Onsager's bound for 81 ions in a round harmonic trap

81 classical point ions move in three dimensions: 20 of kind A (charge q = 2, stiffness s = 1), 8 of kind B (charge q = 2, stiffness s = 2), 3 of kind C (charge q = 2, stiffness s = 3) and 50 of kind D (charge q = 3, stiffness s = 4). A pair at distance r has the energy qq′/r, and the trap gives each particle qsρ²/2, where ρ is its distance from the centre. Enclose the lowest energy E₀.

Bounds are rounded outwards (lower ones down, upper ones up). Percentage gaps come from the printed bounds.

Onsager's idea is to smear each charge over a ball of radius a. By Newton's theorem that can only lower the repulsions, and it adds the self-energy 3q²/(5a). The result is a charged fluid, whose energy is convex in its density, so it can't lie below the fluid's equilibrium.

The fluid. A layer that encloses the charge y balances at ρ³ = y/s, and adds (3/2)(sy²)^(1/3) per unit charge, whose integral is 0.9(sy⁵)^(1/3). Stiffer kinds lie inside, with empty gaps between them.
kind | y | ρ | energy
D | 0 to 150 | 0 to 3.347 | 6049.9
C | 150 to 156 | 3.684 to 3.733 | 371.3
B | 156 to 172 | 4.273 to 4.414 | 905.9
A | 172 to 212 | 5.561 to 5.963 | 1996.1
The total is 9323.2.

Smearing also raises a particle's trap energy by (3/10)qsa². The two costs are least at a³ = q/s, when the ball has the fluid's density, and then total 0.9q²/a. The table uses the unrounded a.
kind | a | cost each | cost in all
A | 1.2599 | 2.85732 | 57.1
B | 1 | 3.6 | 28.8
C | 0.8736 | 4.12097 | 12.4
D | 0.9086 | 8.9152 | 445.8
Subtracting 544.1 gives E₀ ≥ 8779.1.

The best of 235 numerical descents gives 8779.1 ≤ E₀ ≤ 8826.7. Its particles lie at these ρ:
kind | fluid | crystal | 2a | median distance to the nearest particle of any kind
A | 5.56–5.96 | 20 at 5.66–5.69 | 2.52 | 3.07
B | 4.27–4.41 | 8 at 4.32–4.33 | 2.00 | 1.93
C | 3.68–3.73 | 3 at 3.57–3.58 | 1.75 | 1.58
D | 0.00–3.35 | 9 at 1.16–1.45, 2 at 1.79–2.09, 39 at 2.52–2.82 | 1.82 | 1.51

Overlapping balls account for 2.3% of the gap (uncertified, from unrounded values): 4 BD pairs within 1.91, the closest at 1.83 (under 0.1%); 8 CD pairs within 1.78, the closest at 1.49 (under 0.1%) and 171 DD pairs within 1.82, the closest at 1.45 (2.3%). The rest is the smeared crystal's energy above the fluid's. Relative to the correlation energy, 496.5, by which the crystal undercuts the 9323.2 of the fluid, the gap is 9.6%. Other shapes, each at its best size, do no better:
smearing | lower bound | gap
hollow spheres | 8751.9 | 15%
Gaussian clouds | 8760.6 | 13%
balls of one radius, 0.94 | 8773.8 | 11%

By the virial theorem the trap holds a third of E₀, so in any ground state its energy is between 2926.3 and 2942.3.